Is there a gap in a four-state chain with the moves 02 ↔ 10, 11 ↔ 12 ↔ 22 and 31 ↔ 32?

Each site of an infinite chain has the states |0⟩, |1⟩, |2⟩, |3⟩, and H = Σhᵢ, where hᵢ acts on 2 consecutive sites as P₁ + P₂ + P₃ + 2P₄, with orthogonal projectors on
P₁: 2|02⟩ − |10⟩
P₂: 2|11⟩ − |12⟩ − |22⟩
P₃: |31⟩ − 3|32⟩
P₄: the span of |21⟩, |23⟩, |33⟩
Bound Δ, the infimum of the positive spectrum over all finite defects and domain walls between zero-energy states.

All bounds are rounded outwards (lower ones down, upper ones up). The percentage width comes from the printed bounds.

The moves conserve the counts N(1) + N(2) and N(3). Up to period 3, the repeating patterns on which no term acts are 0, 03, 003 and 013.

Upper bounds. H maps a finite defect in such patterns only to other shapes and positions of it, and any positive level among these is at least Δ. A search of hundreds of defects for low levels gave these examples:
- …000 23 000… and …000 103 000… form a closed class, which stays in place. On it 5H = [[14,−2], [−2,1]]. Here the lowest level is (15 − √185)/10 ≤ 0.1399.
- …000 313 000… and …000 323 000… form a closed class, which stays in place. On it 10H = [[1,−3], [−3,29]]. Here the lowest level is (15 − √205)/10 ≤ 0.06822.
- …000 300113 000… belongs to a closed class of 13 shapes, which stays in place. Here the lowest level is at most 0.01757.

On 3 sites, h₁+h₂ splits the strings on which it acts into connected classes. Those with the lowest nonzero levels are:
011 012 022 102 110 120 220: [[20,−10,−10,0,0,0,0], [−10,5,5,0,0,0,0], [−10,5,29,−12,0,0,0], [0,0,−12,30,−12,0,0], [0,0,0,−12,26,−10,−10], [0,0,0,0,−10,5,5], [0,0,0,0,−10,5,5]]/30, characteristic polynomial x³(15x² − 24x + 7)(15x² − 36x + 19), eigenvalues 0 (×3), (12 − √39)/15, (18 − √39)/15, (12 + √39)/15, (18 + √39)/15
021 101 (and 1 more with this spectrum): [[14,−2], [−2,1]]/5, characteristic polynomial 5x² − 15x + 2, eigenvalues (15 − √185)/10, (15 + √185)/10
111 112 121 122 211 212 221 222: [[8,−2,−2,−2,0,0,−2,0], [−2,5,0,−1,0,0,0,−2], [−2,0,13,0,0,0,1,0], [−2,−1,0,2,0,0,0,1], [0,0,0,0,16,−2,0,−2], [0,0,0,0,−2,13,0,1], [−2,0,1,0,0,0,13,0], [0,−2,0,1,−2,1,0,2]]/6, characteristic polynomial (x − 2)²(324x⁶ − 2592x⁵ + 7506x⁴ − 9504x³ + 5005x² − 781x + 36), eigenvalues 0.0879, 0.128, 0.979, 1.38, …
311 312 321 322: [[23,−10,−9,−10], [−10,8,0,−4], [−9,0,87,0], [−10,−4,0,32]]/30, characteristic polynomial 75x⁴ − 375x³ + 530x² − 225x + 4, eigenvalues 0.0186, 0.768, 1.27, 2.94
313 323: [[1,−3], [−3,29]]/10, characteristic polynomial 5x² − 15x + 1, eigenvalues (15 − √205)/10, (15 + √205)/10

Lower bounds. Let εₘ be the least nonzero level of m consecutive terms with open ends. Terms more than 1 apart commute, so their products are ≥ 0, and ‖h‖ ≤ 2. Squaring the block and adding its translates, as Knabe did, then gives Δ ≥ (mεₘ − 2)/(m − 1), which no length below makes positive. More flexibly, a semidefinite program makes Σᵢⱼhᵢhⱼ/(m − |i − j|) − γΣhᵢ/m + Y⊗1 − 1⊗Y ≥ 0 on the block, where Y acts on the excited states of m − 1 terms, within each class of strings that they connect. Over all translates Y cancels and only distant products are missing, so H² ≥ γH and Δ ≥ γ.
m | largest matrix | εₘ ≥ | in the class of | unknowns in Y | γ | seconds
2 | 8 | 0.0185 | 311 | 6 | fails (≈ −1.0) | 0.04
3 | 30 | 0.0183 | 3011 | 94 | fails (≈ −0.049) | 0.1
4 | 80 | 0.0183 | 30011 | 933 | 0.0136 | 1
5 | 236 | 0.0175 | 300111 | 8872 | 0.01730 | 136

What mattered at m = 4. Each version of that inequality is limited by a worst block state (uncertified), whose products at distance 0, 1, … add up to about the best γ, in units of its energy. With Y = 0 it has ≈0, ≈0, 62, 38% of its energy on successive terms (averaged over degenerate states), whereas Y forces equal shares.
version | % of its energy in the leading parts of h | products by distance | γ
Y = 0 | P₃: 62, P₄: 34, P₂: 4 | 1.339, −1.753, ≈0, ≈0 | none
no products beyond distance 1 | P₁: 58, P₄: 23, P₂: 19 | 1.228, −1.398 | none
full | P₁: 60, P₄: 23, P₂: 12, P₃: 5 | 1.2303, −1.2759, 0.0590, 0.0002 | 0.0136

So 0.01730 ≤ Δ ≤ 0.01757, a width of 1.5% of the upper bound.